Delsarte–Yudin bounds for 31 particles on the sphere S² with the dome-shaped repulsion max(0, 1 − (r/1.4)²)²

N = 31 classical particles lie on the unit sphere in ℝ³, and r is the chord between two. The energy E sums max(0, 1 − (r/1.4)²)² over all 465 pairs, and E₀ is its minimum. Particles may coincide.

Bounds are rounded outwards (lower ones down, upper ones up). Gaps and the slack on the trial come from the printed bounds, and shares of the slack are rounded so that they add up.

Write max(0, 1 − (r/1.4)²)² as f(t), with t = x·y = 1 − r²/2. The zonal polynomials of S² are P₁ = t, P₂ = (3t² − 1)/2, P₃ = (5t³ − 3t)/2, P₄ = (35t⁴ − 30t² + 3)/8, P₅ = (63t⁵ − 70t³ + 15t)/8, … By the addition theorem, each structure factor S_k = 1 + (2/31) Σ_pairs P_k(t) is a sum of squares. For h = Σ c_k P_k,
E = 480.5 c₀ − 15.5 h(1) + Σ_pairs (f − h) + 15.5 Σ_(k≥1) c_k S_k,
so E₀ ≥ 480.5 c₀ − 15.5 h(1) if h ≤ f and c₁, c₂, … ≥ 0. Numerically f = 0.163 + 0.370 P₁ + 0.334 P₂ + 0.152 P₃ + 0.00390 P₄ − 0.0297 P₅ − 0.00211 P₆ + 0.0121 P₇ + … The negative P₅ term rules out h = f.

Linear programs find h, and interval arithmetic proves h ≤ f. The dual optimum (uncertified) gives a particle w partners at each contact point t, and its first negative S_k shows the least degree worth trying next. Up to degree 1 nothing beats h = 0 noticeably.
degree | t (w) with w ≥ 0.01 | f(t) | lower bound | next S_k ≤ −0.002 (k ≤ 30) | seconds
2 | −1 (7.5), 0.287 (22.5) | 0, 0.074 | 25.9 | S₃ = −15 | 0.04
3 | −0.73 (10.5), 0.227 (16.6), 1 (2.9) | 0, 0.045, 1 | 56.23 | S₇ = −1.4 | 0.03
7 | −0.766 (9.2), −0.434 (0.84), 0.2 (16.8), 1 (3.1) | 0, 0, 0.034, 1 | 56.57 | S₁₁ = −0.61 | 0.04
11 | −0.758 (9.6), −0.307 (0.57), 0.189 (13.2), 0.254 (3.6), 1 (3.1) | 0, 0, 0.03, 0.057, 1 | 56.60 | – | 0.05

The best of 300 descents puts the particles on 9 sites, to within r = 0.02: 4 sites holding 4 and 5 sites holding 3. Pairs of sites lie at t = −0.767 (×2), −0.719 (×8), −0.680 (×4), −0.076 (×2), 0.116 (×4), 0.256 (×8), 0.341 (×4), 0.462 (×4). Its S_k start 0.0029, 0.00041, 0.020, 1.6, 12, 1.9, 0.13. Its verified energy gives 56.60 ≤ E₀ ≤ 57.65. Random positions average 75.95, so the correlation energy (the amount that the upper bound saves) is 18.30. Relative to the correlation energy, the gap is 173% at degree 2, 7.8% at 3, 5.9% at 7 and 5.7% at 11.

A short certificate is exactly
h = 0.14996 + 0.3518 P₁ + 0.3073 P₂ + 0.1513 P₃ + 0.0121 P₆ + 0.0274 P₇,
with h ≤ f proved on 16 subintervals. It has h(1) = 0.99986 against f(1) = 1, so E₀ ≥ 56.55. Its slack on the trial is 1.10. From unrounded values, the S_k supply 44.2% of that, including S₃ (4.3%), S₆ (33.0%) and S₇ (5.2%). The table shares out the rest, assigning the trial's pairs to the nearest local minimum of f − h.
t | P₁, P₂, P₃, P₆, P₇ | f | h | pairs | share of slack
−0.765 | −0.765, 0.378, 0.028, −0.321, 0.096 | 0 | −0.00003 | 164 | 6.0%
−0.434 | −0.434, −0.217, 0.447, 0.322, −0.071 | 0 | −0.00002 | 0 | 0%
0.199 | 0.199, −0.441, −0.279, −0.083, −0.293 | 0.03336 | 0.03335 | 262 | 49.3%
1 | 1, 1, 1, 1, 1 | 1.00000 | 0.99986 | 39 | 0.5%

The same h gives E₀ ≥ 0.07498N² − 0.49993N for every N.
N | lower | trial's sites × occupancy | upper
29 | 48.56 | 2×4 + 6×3 + 3×1 | 49.76
30 | 52.48 | 4×4 + 4×3 + 1×2 | 53.62
31 | 56.55 | 4×4 + 5×3 | 57.65
32 | 60.78 | 6×4 + 2×3 + 1×2 | 61.89
33 | 65.15 | 6×4 + 3×3 | 66.16

Must particles come close? If all pairs have r ≥ r₀, h ≤ f is only needed there, and degree 30 gives E ≥ 56.69 for r₀ = 0.05, E ≥ 56.98 for r₀ = 0.1 and E ≥ 58.24 for r₀ = 0.2. The last exceeds the upper bound, so every ground state has a pair with r < 0.2.